Ground-state bootstrap of three planar rotors with ferromagnetic coupling

The angles φⱼ have period 2π, and nⱼ = −i ∂/∂φⱼ has no cut-off. H = n₁² + n₂² + 2n₃² + V, with
  V = −cos(φ₁ − φ₂) − cos(φ₂ − φ₃) + 4 cos 3φ₁ + 4 cos 3φ₂ + 4 cos 3φ₃.
Bound the ground energy E₀ on both sides.

Bounds are rounded outwards (lower ones down, upper ones up). Gaps and growth factors come from the printed numbers.

The ground state is invariant under (φ₁, φ₂, φ₃) → (−φ₁, −φ₂, −φ₃). For an angle θ, write i[H, θ] = 2κm with [θ, m] = i, and V′ = i[m, V]. The stationarity of m sin tθ is the recursion 2κt⟨m cos tθ m⟩ = ⟨V′ sin tθ⟩ − ½κt³⟨cos tθ⟩. For instance, at t = 1:
  θ = 3φ₁: κ = 9, m = (1/3)n₁, V′ = (sin(φ₁ − φ₂) − 12 sin 3φ₁)/3
    ⟨m cos θ m⟩ = (−12 − 27⟨cos 3φ₁⟩ + ⟨cos(2φ₁ + φ₂)⟩ − ⟨cos(4φ₁ − φ₂)⟩ + 12⟨cos 6φ₁⟩)/108
  θ = φ₁ − φ₂: κ = 2, m = 0.5n₁ − 0.5n₂, V′ = sin(φ₁ − φ₂) − 0.5 sin(φ₂ − φ₃) − 6 sin 3φ₁ + 6 sin 3φ₂
    ⟨m cos θ m⟩ = (2 + ⟨cos(φ₁ − φ₃)⟩ − 4⟨cos(φ₁ − φ₂)⟩ − 12⟨cos(2φ₁ + φ₂)⟩ − 12⟨cos(φ₁ + 2φ₂)⟩ − 2⟨cos(2φ₁ − 2φ₂)⟩ − ⟨cos(φ₁ − 2φ₂ + φ₃)⟩ + 12⟨cos(4φ₁ − φ₂)⟩ + 12⟨cos(φ₁ − 4φ₂)⟩)/16
  θ = 3φ₂: κ = 9, m = (1/3)n₂, V′ = (−sin(φ₁ − φ₂) + sin(φ₂ − φ₃) − 12 sin 3φ₂)/3
    ⟨m cos θ m⟩ = (−12 + ⟨cos(φ₁ + 2φ₂)⟩ − 27⟨cos 3φ₂⟩ + ⟨cos(2φ₂ + φ₃)⟩ − ⟨cos(φ₁ − 4φ₂)⟩ − ⟨cos(4φ₂ − φ₃)⟩ + 12⟨cos 6φ₂⟩)/108

For a real periodic F, H is the local energy ε = (H exp F)/exp F plus a positive form in the operators ∂ⱼ − ∂ⱼF. Take
  F = 0.13 cos(φ₁ − φ₂) + 0.08 cos(φ₂ − φ₃) − 0.34 cos 3φ₁ − 0.34 cos 3φ₂ − 0.21 cos 3φ₃
  ∂₁F = −0.13 sin(φ₁ − φ₂) + 1.02 sin 3φ₁
  ∂₂F = 0.13 sin(φ₁ − φ₂) − 0.08 sin(φ₂ − φ₃) + 1.02 sin 3φ₂
  ∂₃F = 0.08 sin(φ₂ − φ₃) + 0.63 sin 3φ₃
  ε = −1.4638 − 0.0104 cos(φ₁ − φ₃) − 0.74 cos(φ₁ − φ₂) − 0.76 cos(φ₂ − φ₃) + 0.94 cos 3φ₁ + 0.1326 cos(2φ₁ + φ₂) + 0.1326 cos(φ₁ + 2φ₂) + 0.94 cos 3φ₂ + 0.0816 cos(2φ₂ + φ₃) + 0.1008 cos(φ₂ + 2φ₃) + 0.22 cos 3φ₃ + 0.0169 cos(2φ₁ − 2φ₂) + 0.0104 cos(φ₁ − 2φ₂ + φ₃) + 0.0096 cos(2φ₂ − 2φ₃) − 0.1326 cos(4φ₁ − φ₂) − 0.1326 cos(φ₁ − 4φ₂) − 0.0816 cos(4φ₂ − φ₃) − 0.1008 cos(φ₂ − 4φ₃) + 0.5202 cos 6φ₁ + 0.5202 cos 6φ₂ + 0.3969 cos 6φ₃
A sum of squares proves ε ≥ −5, so E₀ ≥ −5.

At level L, an operator O combines products of up to L of V's exponentials, and of up to L − 1 with one nⱼ. Every state has ⟨O†O⟩ ≥ 0, and the ground state is stationary and has ⟨O†[H, O]⟩ ≥ 0 too. The least and greatest ⟨H⟩ that they allow bound E₀, by exactly checked semidefinite duals. The gap is from the lower bound to the best trial energy, relative to the energy gained from V, −E₀ ≈ 2.65.

L | operators | lower, from ⟨O†O⟩ alone | lower | upper | gap | seconds
1 | 14 | −4.77 | −3.64 | none | 0.37 | 0.1
2 | 94 | −2.81 | −2.686 | 2.95 | 0.012 | 68

Trial states give E₀ ≤ −2.50 (a product state) and E₀ ≤ −2.653 (all |nⱼ| ≤ 13). With constraints left out at level 2:

restriction | lower | distance from the best trial energy grows by
no exponential multiplies an nⱼ | −2.85 | ×6.0
no new operator uses φ₁ − φ₂ | −2.82 | ×5.1
no new operator uses 3φ₂ | −2.92 | ×8.1

The constraints bound other means too. The last two columns are uncertified.

mean of | certified at level 2, with ⟨H⟩ ≤ the trial energy | an optimum of ⟨O†O⟩ ≥ 0 at level 1 | product state
cos(φ₁ − φ₂) | [0.52, 0.77] | 0.80 | 0.72
cos(φ₂ − φ₃) | [0.30, 0.58] | 0.73 | 0.42